Closed walks for free fermions on two fused pentagons

Each site has one fermion mode, and the number of particles is free. Enclose the lowest eigenvalue E₀ of
  (a) H = (−c₁†c₂ − c₁†c₅ − c₁†c₈ − 2c₂†c₃ − 2c₃†c₄ − c₄†c₅ − c₅†c₆ − 2c₆†c₇ − 2c₇†c₈ + h.c.) + 2c₂†c₂ + 2c₃†c₃ + 2c₄†c₄ + 2c₆†c₆ + 2c₇†c₇ + 2c₈†c₈
  (b) H = (−3c₁†c₂ − 2c₁†c₅ − 3c₁†c₈ − 2c₂†c₃ − 2c₃†c₄ − 3c₄†c₅ − 3c₅†c₆ − 2c₆†c₇ − 2c₇†c₈ + h.c.) + 2c₃†c₃ + 2c₇†c₇

Bounds, including intermediate ones, are rounded outwards (lower ones down, upper ones up). Percentages come from the rounded numbers as printed.

(a) Let T be the one-particle matrix. Filling its negative levels gives E₀ = (tr T − S)/2, with S = tr |T|. S is bounded through the traces of powers of T, which are sums over closed walks. Here tr T = 12. Applied to each site's unit vector, T, T² and T³ give
  site 1 (and 5, in another order): (0, −1, 0, 0, −1, 0, 0, −1), (3, −2, 2, 1, 0, 1, 2, −2), (4, −11, 6, −2, −5, −2, 6, −11)
  site 2 (and 4, 6, 8): (−1, 2, −2, 0, 0, 0, 0, 0), (−2, 9, −8, 4, 1, 0, 0, 1), (−11, 36, −42, 23, −2, −1, −2, 4)
  site 3 (and 7): (0, −2, 2, −2, 0, 0, 0, 0), (2, −8, 12, −8, 2, 0, 0, 0), (6, −42, 56, −42, 6, −2, 0, −2)
Their squared norms add up to tr T² = 2·3 + 4·9 + 2·12 = 66, tr T⁴ = 2·27 + 4·167 + 2·280 = 1282 and tr T⁶ = 2·363 + 4·3735 + 2·6744 = 29154. By Hölder's inequality, √((tr T²)³/tr T⁴) ≤ S ≤ √(n tr T²) for n sites. That is √(66³/1282) ≤ S ≤ √(8·66), or 14.9751 ≤ S ≤ 22.9783.

By the rows' sums of absolute values, every level has a size x between 0 and 6. Sum over the levels a polynomial that is nonnegative there, and whose only odd power is x:
  (x − 2)²(6 − x)(x + 10) = −x⁴ + 72x² − 256x + 240, so S ≤ (−1282 + 72·66 + 240·8)/256 = 2695/128 ≤ 21.0547
  (x² − 6x + 6)²(x² + 12x + 42) = x⁶ − 54x⁴ + 1188x² − 2592x + 1512, so S ≤ (29154 − 54·1282 + 1188·66 + 1512·8)/2592 = 8405/432 ≤ 19.4561
  x(x − 4)²(6 − x)(7x² + 98x + 400) = −7x⁶ + 524x⁴ − 16192x² + 38400x, so S ≥ (7·29154 − 524·1282 + 16192·66)/38400 ≥ 15.6505
Finally, E₀ = (12 − S)/2.

Hence −3.7281 ≤ E₀ ≤ −1.8252, a gap of 24% of the upper bound's depth below the spectrum's mean (at 6). Numerically (uncertified) E₀ ≈ −2.8284, so the upper bound has 53% of the slack.

(b) Here tr T = 4. Applied to each site's unit vector, T, T² and T³ give
  site 1 (and 5): (0, −3, 0, 0, −2, 0, 0, −3), (22, 0, 6, 6, 0, 6, 6, 0), (0, −78, 0, −12, −80, −12, 0, −78)
  site 2 (and 4, 6, 8): (−3, 0, −2, 0, 0, 0, 0, 0), (0, 13, −4, 4, 6, 0, 0, 9), (−78, 8, −42, −10, −12, −18, −18, 0)
  site 3 (and 7): (0, −2, 2, −2, 0, 0, 0, 0), (6, −4, 12, −4, 6, 0, 0, 0), (0, −42, 40, −42, 0, −18, 0, −18)
So tr T² = 2·22 + 4·13 + 2·12 = 120, tr T⁴ = 2·628 + 4·318 + 2·248 = 3024 and tr T⁶ = 2·18856 + 4·8804 + 2·5776 = 84480. By Hölder's inequality, √(120³/3024) ≤ S ≤ √(8·120), or 23.9045 ≤ S ≤ 30.9839.

Now x ≤ 8:
  (2x − 7)²(8 − x)(x + 15) = −4x⁴ + 627x² − 3703x + 5880, so S ≤ (−4·3024 + 627·120 + 5880·8)/3703 ≤ 29.7554
  (x² − 7x + 9)²(x² + 14x + 58) = x⁶ − 71x⁴ + 2203x² − 6174x + 4698, so S ≤ (84480 − 71·3024 + 2203·120 + 4698·8)/6174 = 9540/343 ≤ 27.8135
Finally, E₀ = (4 − S)/2.

Hence −11.9068 ≤ E₀ ≤ −9.9522, a gap of 16% of the upper bound's depth below the spectrum's mean (at 2). Numerically E₀ ≈ −11.1432, so the upper bound has 61% of the slack.